A band-filling lower bound for the attractive Hubbard model on the tetragonal lattice at n = 3/4

Spin-½ electrons move on an infinite three-dimensional lattice. The bond vectors, in the lattice basis, are of two types:
  α (in the layers): (1,0,0), (0,1,0), with t = 1
  β (between layers): (0,0,1), with t = 0.8
Each site has six bonds.

  H = −Σ_bonds t T_ij + Σ_sites U d_i,

with T_ij = Σ_σ (c†_iσ c_jσ + h.c.), n_i = n_i↑ + n_i↓ and d_i = n_i↑ n_i↓. Here U = −4. There are n = 3/4 electrons per site, and e is the ground-state energy per site. How well does Pauli's principle for the Hubbard operators bound e?

Bounds are rounded outwards (lower ones down, upper ones up). Gaps and percentages come from the printed numbers.

All sites are equivalent, so a ground state averaged over lattice symmetries and spin rotations has ⟨n_iσ⟩ = 3/8. Split c_σ into ξ_σ = c_σ(1 − n_−σ) and η_σ = c_σ n_−σ. Their mean anticommutators are 5/8 and 3/8, with no cross term. On a site Σ_σ η†η = 2d and ξ†η = 0, so for any μ and λ, H − μN is a quadratic form in (ξ, η). Each level ε of the hopping matrix gives it the block [[ε − μ, ε − λ], [ε − λ, ε − μ − 2]]. Since 0 ≤ A†A ≤ {A, A†} for any sum A of these operators, the matching block of occupations lies between 0 and diag(5/8, 3/8). Its least energy f is the sum of the negative eigenvalues of that diagonal matrix times the form's block. They solve E² − τE + D = 0, with τ the product's trace and D its determinant. With both spins,
  e ≥ 0.75μ + 2 avg f(ε),
where avg is the mean over the levels.

The band is ε = −2 cos k₁ − 2 cos k₂ − 1.6 cos k₃. Let w sum the products of t over the walks of j steps from the origin to each site. By j:
    1: 1 on (−1,0,0), (0,−1,0), (0,1,0), (1,0,0); 0.8 on (0,0,−1), (0,0,1). Σw² = 5.28.
    2: 5.28 on (0,0,0); 2 on (−1,−1,0), (−1,1,0), (1,−1,0), (1,1,0); 1.6 on (−1,0,−1), (−1,0,1), (0,−1,−1), (0,−1,1), (0,1,−1), (0,1,1), (1,0,−1), (1,0,1); 1 on (−2,0,0), (0,−2,0), (0,2,0), (2,0,0); 0.64 on (0,0,−2), (0,0,2). Σw² = 69.1776.
    3: 12.84 on 4 sites; 11.136 on (0,0,−1), (0,0,1); 4.8 on 8 sites; 3 on 8 sites; 2.4 on 8 sites; 1.92 on 8 sites; 1 on 4 sites; 0.512 on (0,0,−3), (0,0,3). Σw² ≈ 1243.9.
    4: 69.1776 on (0,0,0); 39.36 on 4 sites; 34.944 on 8 sites; 23.68 on 4 sites; 16.9984 on (0,0,−2), (0,0,2); 9.6 on 16 sites; 7.68 on 8 sites; 6 on 4 sites; 4 on 8 sites; 3.84 on 8 sites; 3.2 on 8 sites; 2.048 on 8 sites; 1 on 4 sites; 0.4096 on (0,0,−4), (0,0,4). Σw² ≈ 26028.
The moment M_j = avg ε^j is (−1)^j w at the start, and M_2j = Σw². So M_2 = 5.28, M_4 = 69.1776, M_6 ≈ 1243.9 and M_8 ≈ 26028, and odd ones vanish. Numbers marked ≈ are rounded from exact fractions, which the later steps use.

A site's |t| add up to 5.6, so x = ε/5.6 lies in [−1, 1], and any polynomial p(x) ≤ f there gives a bound. It suffices that p ≤ 0, p ≤ τ and p² − τp + D ≥ 0, which exact root isolation confirms. The mean of x^j is M_j/5.6^j, shown rounded where it is long.
  μ = −1.6, λ = −0.4: τ = ε + 0.85, D = 0.09375ε − 0.1875, p = −3.015x² + 2.087x − 0.367, and −1.2 + 2(−0.367 − 3.015 × 33/196) gives e ≥ −2.9493.
  μ = −1.6, λ = −0.4: τ = ε + 0.85, D = 0.09375ε − 0.1875, p = 1.653x⁴ + 0.528x³ − 3.82x² + 1.919x − 0.282, and −1.2 + 2(−0.282 − 3.82 × 33/196 + 1.653 × 0.070342) gives e ≥ −2.8178.
  μ = −1.8, λ = −0.5: τ = ε + 1.05, D = 0.140625ε − 183/1280, p = −2.675x⁶ − 1.817x⁵ + 4.609x⁴ + 2.359x³ − 4.499x² + 1.509x − 0.15, and −1.35 + 2(−0.15 − 4.499 × 33/196 + 4.609 × 0.070342 − 2.675 × 0.040333) gives e ≥ −2.7324.
For the last, with each entry rounded from its exact value:
ε | τ | D | roots | f | p
−5.6 | −4.550 | −0.930 | −4.746, 0.196 | −4.746 | −4.766
−4.2 | −3.150 | −0.734 | −3.368, 0.218 | −3.368 | −3.394
−2.8 | −1.750 | −0.537 | −2.016, 0.266 | −2.016 | −2.021
−1.4 | −0.350 | −0.340 | −0.784, 0.434 | −0.784 | −0.826
0 | 1.050 | −0.143 | −0.122, 1.172 | −0.122 | −0.150
1.4 | 2.450 | 0.054 | 0.022, 2.428 | 0 | −0.002
2.8 | 3.850 | 0.251 | 0.066, 3.784 | 0 | −0.036
4.2 | 5.250 | 0.448 | 0.087, 5.163 | 0 | −0.003
5.6 | 6.650 | 0.645 | 0.098, 6.552 | 0 | −0.664

Upper bounds come from trial states. Uncorrelated sites, filled at random so as to minimize just the on-site terms, have energy −1.5. A BCS state (on-site pair amplitudes up to 0.30) gives e ≤ −2.4425. Separate rods holding 2/3 of the bonds, in matrix-product states of bond dimension 50, give e ≤ −2.1741. A gap is the distance from a lower bound to −2.4425, relative to the energy −1.5 + 2.4425 = 0.9425 gained over the uncorrelated sites.

Higher degrees use longer walks:
highest degree allowed | μ | λ | lower bound | gap | seconds
2 | −1.6 | −0.4 | −2.9493 | 54% | 0.2
4 | −1.6 | −0.4 | −2.8178 | 40% | 0.1
6 | −1.8 | −0.5 | −2.7324 | 31% | 0.1
8 | −1.83 | −0.71 | −2.6953 | 27% | 0.2
12 | −1.79 | −0.63 | −2.6690 | 24% | 0.2
16 | −1.75 | −0.61 | −2.6634 | 23% | 0.4
24 | −1.74 | −0.61 | −2.6611 | 23% | 0.6

Bounding the two parts of H separately gives −1.7979 for the free band (at degree 24) and −1.5 for the on-site term, or −3.2979 together, a gap of 91%. The table's last row closes 74% of that. With λ = μ, so that no multiple of ξ†η = 0 is added to H − μ Σ c†c, degree 24 gives −3.0309 in place of −2.6611.

Anderson's bound instead spreads one cell of H − μN over equivalent terms of an operator h on the sites 011 101 110 111 121 211, numbered from 1, and takes its lowest level over all particle numbers. Sites are named by position, so 100 is the site at (1,0,0). The best weights, at μ = −2.35, round to
  h = −2(T_14 + T_24 + T_45 + T_46)/4 − 0.8 T_34 − 0.07 d_3 − 3.93 d_4 + 0.04 n_3 + 2.31 n_4.
With 0, 1, 2, … electrons the lowest levels are about 0.00, −0.56, −1.446, −1.446, −1.446, −1.446, −1.446, −1.446, −1.446, −1.444, −1.444, 0.003, 0.70. The proved minimum gives e ≥ −1.4464 − 2.35 × 0.75 = −3.2089. A separate certificate, not shown, has less rounded coefficients, and its own minimum over all particle numbers gives −3.2085.
Below, U varies, and new upper bounds are from mean-field states.
U | separate parts | degree 24 | cluster | upper bound
−1 | −2.1729 | −1.9625 | −2.6311 | −1.9180
−2 | −2.5479 | −2.1673 | −2.8032 | −2.0622
−4 | −3.2979 | −2.6611 | −3.2085 | −2.4425
−8 | −4.7979 | −3.8327 | −4.2064 | −3.5642
−16 | −7.7979 | −6.5037 | −6.6676 | −6.3010
The cluster never beats the degree-24 bound here.

Result: −2.6611 ≤ e ≤ −2.4425, a gap of 23%. The lower bound comes from band filling at degree 24, by a separate certificate that is not shown.